The one-dimensional soft-Coulomb model of [He–Li–H]²⁺

Four electrons on a continuous line repel by w(r) = 1/√(r² + 1), in atomic units. Fixed nuclei of charges 2, 3 and 1 at x = −3.5, −0.5 and 3.5 attract each with v(x) = −2/√((x + 3.5)² + 1) − 3/√((x + 0.5)² + 1) − 1/√((x − 3.5)² + 1). E is the lowest singlet, and E′ the lowest triplet. Nuclear repulsion is not included.

Bounds, including those on v and orbital energies, are rounded outwards (lower ones down, upper ones up). Gaps come from the printed numbers.

Cutting the line at ±12 with Neumann conditions can only lower E, and v ≥ −0.558 outside. With one, two, three or four electrons out there, their repulsion dropped and the rest bounded as below, the energy is at least −7.651 − 0.558 = −8.209, −5.824 − 2 × 0.558 = −6.940, −3.271 − 3 × 0.558 = −4.945 or −4 × 0.558 = −2.232. So a lower bound for |x| < 12 holds on the whole line, up to −8.209.

At the nuclei, v(−3.5) = −2 − 3/√10 − 1/√50 = −3.090, v(−0.5) = −2/√10 − 3 − 1/√17 = −3.875 and v(3.5) = −2/√50 − 3/√17 − 1 = −2.010. Inside the cuts, orbitals 1 to 6 have energies of at least −3.271, −2.678, −2.178, −1.803, −1.528, −1.213. Dropping w gives E ≥ −2 × 3.271 − 2 × 2.678 = −11.898.

A preliminary trial state gives E ≤ −8.86. Bazley's inequality w ≥ P[P(w + c)⁻¹P]⁻¹P − c holds for any projection P and shift c > 0. If P keeps the orbital products with energy under the cutoff −8.86 + 6c, all others stay at or above −8.86, and a finite matrix gives the bound. Projected singly, the pairs in the orbitals (1,1,2,2), even or odd under exchange, would trade means for harmonic means:
pair | number | ⟨w⟩ | 1/⟨1/(w + 0.1)⟩ − 0.1
(1,1) even | 1 | 0.760 | 0.702
(1,2) odd | 3 | 0.493 − 0.071 ≈ 0.422 | 0.384
(1,2) even | 1 | 0.493 + 0.071 ≈ 0.564 | 0.477
(2,2) even | 1 | 0.640 | 0.525
First order is about −11.898 + 0.760 + 3 × 0.422 + 0.564 + 0.640 ≈ −8.668. The cutoff −8.26 keeps 134 singlets and gives −8.879. The best trial state's main configurations in the first eight orbitals have these uncertified weights.
orbitals | energy | in that matrix's lowest state | in the best trial state
(1,1,2,2) | −2 × 3.271 − 2 × 2.678 = −11.898 | 0.7752 | 0.7708
(1,1,2,4) | −2 × 3.271 − 2.678 − 1.803 = −11.023 | 0.1341 | 0.1363
(1,2,2,3) | −3.271 − 2 × 2.678 − 2.178 = −10.805 | 0.0531 | 0.0536
(1,1,3,3) | −2 × 3.271 − 2 × 2.178 = −10.898 | 0.0086 | 0.0089
(1,1,2,3) | −2 × 3.271 − 2.678 − 2.178 = −11.398 | 0.0080 | 0.0076
(1,1,2,6) | −2 × 3.271 − 2.678 − 1.213 = −10.433 | 0.0045 | 0.0046
(1,1,2,5) | −2 × 3.271 − 2.678 − 1.528 = −10.748 | 0.0043 | 0.0043
all others | – | 0.0122 | 0.0139

Rayleigh–Ritz with walls at ±12 gives upper bounds, and gaps are relative to w's effect, 3.03.
c | cutoff | Neumann states | lower | upper | gap | time
0.1 | −8.26 | 134 | −8.879 | −8.866 | 0.43% | 80 ms
0.3 | −7.06 | 433 | −8.8716 | −8.8672 | 0.15% | 0.24 s
0.5 | −5.86 | 1113 | −8.8695 | −8.8676 | 0.063% | 0.75 s
So −8.8695 ≤ E ≤ −8.8676. Removing electrons in turn (the least spin is lowest, by Lieb–Mattis) leaves [He–Li–H]³⁺ in [−7.64986, −7.64937], costing 1.21774 to 1.22013, then [He–Li–H]⁴⁺ in [−5.82392, −5.82390], costing 1.82545 to 1.82596, then [He–Li–H]⁵⁺ in [−3.27069, −3.27068], costing 2.55321 to 2.55324.

The same method encloses the other state.
state | bound without w (inside the cuts) | main orbitals and weight | lower | upper | minus E
lowest triplet | −11.398 | (1,1,2,4), 38% | −8.7228 | −8.7211 | [0.1448, 0.1484]

Moving the three nuclei gives:
spacings | nuclear repulsion | that plus E | E′ − E
2, 3 | 6w(2) + 3w(3) + 2w(5) = 4.0242 | [−5.8371, −5.8323] | [0.1991, 0.2086]
2.5, 3.5 | 6w(2.5) + 3w(3.5) + 2w(6) = 3.3813 | [−5.9308, −5.9264] | [0.1622, 0.1708]
3, 4 | 6w(3) + 3w(4) + 2w(7) = 2.90782 | [−5.9617, −5.9597] | [0.1448, 0.1484]
3.5, 4.5 | 6w(3.5) + 3w(4.5) + 2w(8) = 2.5472 | [−5.9780, −5.9736] | [0.1293, 0.1404]
4.5, 5.5 | 6w(4.5) + 3w(5.5) + 2w(10) = 2.0372 | [−5.9941, −5.9893] | [0.1153, 0.1275]
The total falls at each step outwards.